Temple's bound for an excited level of H₆⁵⁺ as a piece of the triangular lattice

Nuclei 1–6, each of charge 1, are fixed in the xy plane at (0,1), (1,0), (1,2), (2,1), (2,3) and (3,2), with x in units of 1.5 and y in units of 1.5√3. An electron in ℝ³, at distances r₁, …, r₆ from them, has H = −½Δ − 1/r₁ − … − 1/r₆ in atomic units. We enclose the lowest level E that transforms like x under C₂h, about the centroid, from a trial function's mean ⟨H⟩ and variance σ².

Bounds are rounded outwards (lower ones down, upper ones up), and gaps come from the printed numbers. Each basis's ⟨H⟩ and Eckart's numerator are rounded up, and ρ and Eckart's denominator down.

The point group C₂h makes the sites within {1,6}, {2,5} and {3,4} equivalent. The distances, which the sums use unrounded, are
site | to 1 | to 2 | to 3 | to 4 | to 5 | to 6 | others' charge/distance, summed
1 | 0 | 3 | 3 | 3 | 6 | 5.20 | 1.36
2 | 3 | 0 | 5.20 | 3 | 7.94 | 6 | 1.15
3 | 3 | 5.20 | 0 | 3 | 3 | 3 | 1.53

All trial functions below have E's symmetry. If ρ is at most the next level of that symmetry, then ⟨(H−E)(H−ρ)⟩ ≥ 0, so E ≥ ⟨H⟩ − σ²/(ρ − ⟨H⟩) once ⟨H⟩ < ρ. Birman–Schwinger with N Sturmian shells on each of the 6 sites and a bounded tail certifies these floors under the first three such levels:
N | lowest | second | third | time
2 | −3.57 | −3.56 | −3.55 | 40 ms
4 | −2.21 | −2.13 | −2.05 | 40 ms
6 | −2.00 | −1.91 | −1.69 | 90 ms
8 | −1.96 | −1.87 | −1.59 | 0.2 s
12 | −1.95 | −1.85 | −1.55 | 2.5 s
13 | −1.944 | −1.847 | −1.538 | 4.0 s
So take ρ = −1.85.

As a first trial function u, add up
−e^(−0.12rᵢ²) − 4e^(−0.6rᵢ²) − 2e^(−4rᵢ²) for i = 1, and its negative for i = 6;
−4e^(−0.6rᵢ²) − 2e^(−4rᵢ²) for i = 2, and its negative for i = 5;
3e^(−0.12rᵢ²) + 10e^(−0.6rᵢ²) + 6e^(−4rᵢ²) for i = 3, and its negative for i = 4.
With T = −½Δ and V = T − H, normalized u has ⟨T⟩ = 0.6797, ⟨V⟩ = 2.5637, ‖Tu‖² = 1.346, 2⟨Tu,Vu⟩ = 5.236 and ⟨V²⟩ = 7.765. So ⟨H⟩ is in [−1.8841, −1.8840] and σ² = ‖Hu‖² − ⟨H⟩² ≈ 1.346 − 5.236 + 7.765 − 3.549, from unrounded integrals, is at most 0.326, which gives E ≥ −1.8841 − 0.326/0.034 ≥ −11.5.

Now give each site Gaussians with exponents 0.012×2.5ʲ, j = 0–32 for s, 0–16 for p, 0–7 for d and 2–5 for f, and keep their combinations of that symmetry; the interval integrals take 38 s. Temple uses the Ritz vector, and Lehmann's bound is Temple's maximized over the basis, which grows in j or in angular momentum, whichever gives the smaller σ². The split is the percentage of σ² within 0.1 of a site, from 0.1 to 1, and beyond 1 (uncertified).
basis | size | ⟨H⟩ | σ² ≤ | split | Temple | Lehmann | its gap/(−E)
s, j≤4 | 15 | −1.859 | 0.381 | 34/51/15 | −44.20 | −40.47 | 1991%
s, j≤7 | 24 | −1.903 | 0.243 | 75/14/11 | −6.49 | −6.10 | 216%
s, j≤11 | 36 | −1.904 | 0.0734 | 55/10/35 | −3.27 | −3.18 | 66%
s, j≤16 | 51 | −1.905 | 0.0368 | 12/18/70 | −2.58 | −2.46 | 29%
sp, j≤16 | 153 | −1.9376 | 0.00864 | 45/13/42 | −2.037 | −2.024 | 4.5%
spd, j≤16 | 225 | −1.9392 | 0.00391 | 95/1/4 | −1.984 | −1.982 | 2.2%
spd, j≤21 | 240 | −1.93923 | 0.000612 | 66/8/26 | −1.9461 | −1.9454 | 0.32%
spd, j≤26 | 255 | −1.93923 | 0.000266 | 21/18/61 | −1.9423 | −1.9416 | 0.12%
spdf, j≤26 | 303 | −1.939269 | 5.82×10⁻⁵ | 67/7/26 | −1.93993 | −1.93988 | 0.032%
spdf, j≤32 | 321 | −1.939269 | 2.28×10⁻⁵ | 16/17/67 | −1.93953 | −1.93948 | 0.011%
In the last row Temple's bound is 2.28×10⁻⁵/0.0893 ≈ 0.00026 under ⟨H⟩, and beats the Sturmian floor −1.944.

Raising the top exponent from 27940 to 2.7×10⁶ divides σ² by 6.4 and lifts Temple's bound by 0.038, while the unrounded ⟨H⟩ moves by 5×10⁻⁹. A missing cusp costs variance in proportion to (charge × ψ)² at the site. The best ψ has |ψ| = 0.24 at {1,6}, |ψ| = 0.16 at {2,5} and |ψ| = 0.30 at {3,4}, which, counting every site, predicts shares of 33%, 15% and 52%; within 0.1 of the sites, the row spd, j≤16 has 34%, 15% and 51%.

Leaving out some of the 321 functions moves the two unrounded bounds as follows:
left out | ⟨H⟩ rises by | Lehmann falls by
j>11 | 4.7×10⁻⁶ | 0.37
exponents up to 0.03 | 5.2×10⁻⁸ | 1.6×10⁻⁶
p | 0.0013 | 0.057
d | 0.0011 | 0.030
f | 3.5×10⁻⁵ | 0.0017
those on {1,6} | 0.018 | 0.028
those on {2,5} | 0.0099 | 0.20
those on {3,4} | 0.026 | 0.088

The second level's floor from N = 4, −2.13, is under E itself and can't serve as ρ. With ρ = −1.91 from N = 6, Temple's last gap would be 0.00078 in place of 0.00026. Lehmann's method with two levels under ρ = −1.54 gives E ≥ −1.93932. Its floor for the second level of this symmetry, with the second Ritz value, puts that level in [−1.841165, −1.841098], which is [0.09810, 0.09823] above E. By Eckart's inequality, at most (⟨H⟩ − E)/(ρ − E) ≤ 5.1×10⁻⁵/0.0893 ≤ 0.00058 of the last Ritz vector's squared norm lies outside the true state. Altogether −1.93932 ≤ E ≤ −1.939269.